The first electron miniband of an InGaAs-based superlattice with three layers in 8 nm

At zero in-plane momentum, an electron's envelope u(z) has H = −(d/dz) p (d/dz) + V, with p = (38.1/m) meV nm² for a relative mass m. These model layers repeat without end:

layer | material | d (nm) | V (meV) | m
1 | In0.52Al0.48As | 2.5 | 520 | 0.075
2 | In0.53Ga0.47As | 3.5 | 0 | 0.043
3 | InP | 2 | 240 | 0.08

Enclose miniband 1 for all Bloch vectors, in meV.

All bounds are rounded outwards (lower ones down, upper ones up). Widths, gaps and percentages come from the printed bounds.

A free (Neumann) cut lets u jump, so it can only lower the levels. A hard (Dirichlet) one forces u = 0, and can only raise them. Neither leaves any dependence on the Bloch vector. Cutting all three interfaces leaves boxes with levels V + p(jπ/d)², from j = 0 if free and j = 1 if hard. Here p ≈ 508.0, 886.05, 476.3 and pπ²/d² ≈ 802.2, 713.9, 1175. Rounded outwards, the free levels start 0, 240 and the hard ones 714, 1323.

Each level is certified by a count. A layer's solution with end values u and w gives ⟨H − E⟩ = a(u² + w²) − 2buw, where q = √(|E − V|/p), a = pq cot qd and b = pq/sin qd (hyperbolic if E < V). Adding these forms gives an exact Schur complement, a cyclic matrix in which neighbouring interfaces couple by −b (the last by +b if u is antiperiodic). So the levels below E number Σ ⌊qd/π⌋, over layers with E > V, plus that matrix's negative pivots (Wittrick–Williams).

By Floquet theory the bottom of miniband 1 is the first periodic level. At E = 141.8, with p and q unrounded in the later columns:

layer | E − V | q | qd | a | b
1 | −378.2 | 0.8628 | 2.157 | 450.21 | 102.77
2 | 141.8 | 0.4000 | 1.400 | 61.08 | 359.68
3 | −98.2 | 0.4541 | 0.908 | 300.25 | 208.29

From the interface before layer 1, the diagonal is 750.46, 511.29, 361.33 and the corner entry −208.29. These rounded entries have pivots 750, 497, 0.43, of the same signs as the exact ones, so the count is 0 + 0 = 0 and the bottom is above 141.8.

The top of miniband 1 is the first antiperiodic level. At E = 159.1:

layer | E − V | q | qd | a | b
1 | −360.9 | 0.8429 | 2.107 | 441.03 | 105.68
2 | 159.1 | 0.4237 | 1.483 | 33.01 | 376.91
3 | −80.9 | 0.4122 | 0.824 | 289.76 | 213.15

From the interface before layer 1, the diagonal is 730.79, 474.04, 322.77 and the corner entry 213.15. These rounded entries have pivots 731, 459, −0.49, of the same signs as the exact ones, so the count is 0 + 1 = 1 and the top is below 159.1.

Bisecting on the same count gives the levels for each choice of cut:

cut at | bottom ≥ | top ≤ | excess over the last row's width | time
every interface | 0 | 714 | 4066% | –
middle of layer 1 only | 137.9 | 164.1 | 53% | 50 ms on average
middle of layer 2 only | 123 | 431 | 1697% | –
middle of layer 3 only | 118.0 | 195.3 | 351% | –
no cut | 141.87 | 159.01 | – | 31 ms

The free cut in layer 1 loses about 4.0 at the bottom. Adding γu² just after it and subtracting γu² just before it changes nothing in the uncut crystal, but makes the bound 140.82 at γ = 94, 141.87 at γ = 190 and 125.48 at γ = 380 meV nm. These γ are chosen from the uncut crystal's edge state, as about half, once and twice its p(du/dz)/u ≈ 188 there.

With no cut, the bottom is also at most 141.88 and the top at least 159.00, so the width lies in [17.12, 17.14]. Miniband 2 starts in [456.03, 456.04], so the gap above lies in [297.02, 297.04].